Magnetization steps of spins 5/2 on a ring of 4 with a dangling site on each vertex

All 8 sites have spin s = 5/2. H = Σ J Sᵢ·Sⱼ over 8 bonds:
J = 1 on 1–2, 1–4, 1–5, 2–3, 2–6, 3–4, 3–7, 4–8
Bound the lowest energy E(S) of each total spin. With M the total Sᶻ, which M are provably the ground state's in H − hM?

Bounds on E(S) are rounded outwards (lower ones down, upper ones up), and the largest ε is rounded up. Gaps, steps and percentages come from the printed numbers.

The polarized state has E(20) = 8×6.25 = 50. A magnon Σ uᵢS⁻ᵢ lowers this by ε if εuᵢ = Σⱼ J sⱼ(uᵢ − uⱼ). Here Σⱼ J sⱼ is 7.5 on {1,2,3,4} and 2.5 on {5,6,7,8}, which leads to ε(ε − 5)(ε² − 10ε + 25/2)²(ε² − 15ε + 25) = 0. The largest ε is the top root of ε² − 15ε + 25, just under 13.0902. With each spin split into 2s spins 1/2, magnons are bosons whose hard cores and SᶻSᶻ repulsion (J > 0) only raise the energy, so E(20 − k) ≥ 50 − 13.0902k, and ε is the saturation field.

For S = 18, split H − 13M into solvable pieces, whose minima add up to a lower bound. S(A) sums the spins on the sites A, and a ⊗ b → c gives the sizes of two spins and of their sum. M′ is a piece's own M:
  S₁·S₅ − 5M′ is least at 5/2 ⊗ 5/2 → 4: 1.25 − 5×4 = −18.75; likewise S₂·S₆, S₃·S₇ and S₄·S₈
  S(1,3)·S(2,4) − 8M′ is least at 5 ⊗ 5 → 7: −2 − 8×7 = −58
The pieces' fields total 8 + 5 = 13 on 1, 2, 3, 4; 5 on 5, 6, 7, 8. The field missing on single spins costs at most 4×8×(5/2) = 80. The sum is −4×18.75 − 58 − 80 = −213, so at M = S, E(S) ≥ −213 + 13S.

A moment bound minimizes ⟨H⟩ requiring only ⟨O†O⟩ ≥ 0 for spin polynomials O of a given degree (at degree 3, scalars and vectors on connected sites), and that S² acts as S(S+1) in the moments used. From degree 2 it also uses two facts about a sector's lowest state: ⟨[H, Sᵢ·Sⱼ×Sₖ]⟩ = 0, and ⟨[O, [H, O]]⟩ ≥ 0 for O = Σ c Sᵢ·Sⱼ. At S = 18 the sizes are 7 (<0.1 s), 78 (0.1 s) and 181 (0.2 s) moments. Certified bounds on E(S), with the pieces retuned for each S:
S | multiplets | magnons ≥ | pieces ≥ | degree 1 ≥ | degree 2 ≥ | degree 3 ≥ | trial ≤
19 | 7 | 36.909 | 35.000 | 13.851 | 36.851 | 36.909 | 36.910
18 | 28 | 23.819 | 21.000 | 2.868 | 24.675 | 24.785 | 24.789
17 | 84 | 10.729 | 8.000 | −7.174 | 13.465 | 13.624 | 13.630
16 | 210 | −2.361 | −4.000 | −16.290 | 3.215 | 3.418 | 3.429
15 | 462 | −15.451 | −14.000 | −24.498 | −6.087 | −5.840 | −5.823
14 | 916 | −28.542 | −23.000 | −31.824 | −14.451 | −14.163 | −14.137
13 | 1660 | −41.632 | −31.000 | −38.300 | −21.895 | −21.565 | −21.528
12 | 2779 | −54.722 | −38.000 | −43.969 | −28.439 | −28.067 | −28.013
11 | 4333 | −67.812 | −43.000 | −48.880 | −34.110 | −33.697 | −33.624
10 | 6328 | −80.902 | −47.000 | −53.095 | −38.935 | −38.489 | −38.402
9 | 8680 | −93.993 | −50.000 | −56.679 | −42.919 | −42.499 | −42.411
8 | 11,200 | −107.083 | −53.000 | −59.703 | −46.171 | −45.818 | −45.736
7 | 13,600 | −120.173 | −55.000 | −62.233 | −48.828 | −48.538 | −48.465
6 | 15,520 | −133.263 | −56.000 | −64.328 | −50.980 | −50.742 | −50.681
5 | 16,576 | −146.353 | −57.000 | −66.039 | −52.701 | −52.509 | −52.460
4 | 16,429 | −159.444 | −58.000 | −67.408 | −54.052 | −53.899 | −53.862
3 | 14,875 | −172.534 | −58.500 | −68.468 | −55.079 | −54.960 | −54.933
2 | 11,900 | −185.624 | −59.000 | −69.242 | −55.814 | −55.728 | −55.710
1 | 7700 | −198.714 | −59.500 | −69.750 | −56.285 | −56.226 | −56.215
0 | 2666 | −211.804 | −60.000 | −70.001 | −56.512 | −56.468 | −56.464

Relative to the spectrum's width, about 50 + 56.464 = 106.464, the worst gaps to the trial energies are 146% for magnons (at S = 0), 9.4% for pieces (at S = 12), 22% for degree 1 (at S = 19), 0.50% for degree 2 (at S = 10) and 0.083% for degree 3 (at S = 9).

M = S is lowest wherever its trial energy − hS is below the lower bound − hS′ of every other spin S′. That proves these steps below saturation:
  M = 0 between h = 0 and −56.226 + 56.464 = 0.238
  M = 1 between h = −56.215 + 56.468 = 0.253 and −55.728 + 56.215 = 0.487
  M = 2 between h = −55.71 + 56.226 = 0.516 and −54.96 + 55.71 = 0.75
  M = 3 between h = −54.933 + 55.728 = 0.795 and −53.899 + 54.933 = 1.034
  M = 4 between h = −53.862 + 54.96 = 1.098 and −52.509 + 53.862 = 1.353
  M = 5 between h = −52.46 + 53.899 = 1.439 and −50.742 + 52.46 = 1.718
  M = 6 between h = −50.681 + 52.509 = 1.828 and −48.538 + 50.681 = 2.143
  M = 7 between h = −48.465 + 50.742 = 2.277 and −45.818 + 48.465 = 2.647
  M = 8 between h = −45.736 + 48.538 = 2.802 and −42.499 + 45.736 = 3.237
  M = 9 between h = −42.411 + 45.818 = 3.407 and −38.489 + 42.411 = 3.922
  M = 10 between h = −38.402 + 42.499 = 4.097 and −33.697 + 38.402 = 4.705
  M = 11 between h = −33.624 + 38.489 = 4.865 and −28.067 + 33.624 = 5.557
  M = 12 between h = −28.013 + 33.697 = 5.684 and −21.565 + 28.013 = 6.448
  M = 13 between h = −21.528 + 28.067 = 6.539 and −14.163 + 21.528 = 7.365
  M = 14 between h = −14.137 + 21.565 = 7.428 and −5.84 + 14.137 = 8.297
  M = 15 between h = −5.823 + 14.163 = 8.34 and 3.418 + 5.823 = 9.241
  M = 16 between h = 3.429 + 5.84 = 9.269 and 13.624 − 3.429 = 10.195
  M = 17 between h = 13.63 − 3.418 = 10.212 and 24.785 − 13.63 = 11.155
  M = 18 between h = 24.789 − 13.624 = 11.165 and 36.909 − 24.789 = 12.12
  M = 19 between h = 36.91 − 24.785 = 12.125 and 50 − 36.91 = 13.09
The widest of these, at 19/20 of the full M, spans 7.4% of the saturation field. The graph is bipartite, so Lieb–Mattis gives S = 0 at h = 0 without any numerics.